Bounds on the magnetization curve of the spin-1/2 Heisenberg antiferromagnet on the bilayer kagome lattice, J = (1, 2/3)

Spins 1/2 sit on the infinite bilayer kagome lattice. Its 2D cell has six sites (A1 to A6), and A2(0,1) is A2 shifted by (0,1) cells. Each cell's 15 bonds form two symmetry classes:
class 1, J₁ = 1: A1–A2, A1–A2(0,1), A1–A3, A1–A3(−1,1), A2–A3, A2–A3(−1,0), A4–A5, A4–A5(−1,1), A4–A6, A4–A6(0,1), A5–A6, A5–A6(1,0) (in a layer, making separate nets)
class 2, J₂ = 2/3: A1–A4, A2–A6, A3–A5 (rungs, making dimers)
H = Σ J Sᵢ·Sⱼ − h Σ Sᶻᵢ counts each bond once, with ħ = 1. Bound the ground-state energy per site e at every h ≥ 0, and the field h* at which all spins become polarized.

Decimal bounds and ranges are rounded outwards (lower ends down, upper ends up). Gaps and the trial energy's size come from the rounded bounds.

Let c₁, c₂ be the mean of ⟨S·S⟩ over each class, and m that of ⟨Sᶻ⟩. Then e = 2c₁ + (1/3)c₂ − hm. A piece with total spin T has Tᶻ ≤ T, so any rising line under its levels, plotted against T, is an operator inequality in Tᶻ. Averaged over the piece's symmetry copies, it holds for these means in any state. S₁, S₂, … are a piece's spins as listed, and a sum of spins shares its letter with its quantum number.

The bond A1–A2 has levels −3/4, 1/4 at T = 0, 1, so c₁ ≥ max[−3/4, 2m − 3/4].
The bond A1–A4 likewise gives c₂ ≥ max[−3/4, 2m − 3/4].
(a) On the triangle {A1, A2, A3}, T = S₁+S₂+S₃ gives S₁·S₂ + S₁·S₃ + S₂·S₃ = (1/2)T(T+1) − 9/8. Its lowest level for each T is −3/4, 3/4 at T = 1/2, 3/2, and Tᶻ averages to 3m. So
  3c₁ ≥ max[−3/4, (9/2)m − 3/2].

Minimizing e under these, with c₁ ≤ 1/4, c₂ ≤ 1/4 and |m| ≤ 1/2, gives a broken line:
h | optimal c₁, c₂ | optimal m | e ≥
0 to 2/3 | −1/4, −3/4 | 0 | −3/4
2/3 to 11/3 | −1/4, −5/12 | 1/6 | −23/36 − (1/6)h
above 11/3 | 1/4, 1/4 | 1/2 | 7/12 − (1/2)h
As e is concave in h, and its slope is at least −1/2, only the corners need proof, each by a positive combination of the inequalities:
  h = 0: e = (1/3)c₂ + 2c₁ ≥ −1/4 − 1/2 = −3/4
  h = 2/3: e = (1/3)(c₂ − 2m) + 2c₁ ≥ −1/4 − 1/2 = −3/4
  h = 11/3: e = (1/3)(c₂ − 2m) + (2c₁ − 3m) ≥ −1/4 − 1 = −5/4

Trial states give upper bounds. In the cone state the spins have azimuth 0° at A1, 120° at A2, 240° at A3, 180° at A4, 60° at A5, 300° at A6 in every cell, and one polar angle θ. So e ≤ −(1/3) sin²θ + (7/12) cos²θ − (1/2)h cos θ, which is least at cos θ = (3/11)h, up to 1.
State 1 has all spins up: c₁ = 1/4, c₂ = 1/4 and m = 1/2, so e ≤ 7/12 − (1/2)h.

The pieces are added one at a time below. Gaps are relative to 0.333, the size of the trial energy at h = 0. The last column is what the inequalities allow once e is at most the trial energy, before that is rounded.
h | e ≥ from bonds | with (a) | e ≤ | gap | m over its saturated value
0 | −1.750 | −0.750 | −0.333 (cone) | 125% | ≤ 0.50
1 | −1.750 | −0.806 | −0.401 (cone) | 122% | ≤ 0.64
2 | −1.750 | −0.973 | −0.606 (cone) | 110% | ≤ 0.78
3 | −1.750 | −1.139 | −0.946 (cone) | 58% | 0.16 to 0.91

Above h = 11/3 the lower bound equals the polarized state's energy, so h* ≤ 11/3 < 3.667. The cone is lower than that state up to h = 11/3. So h* = 11/3 exactly.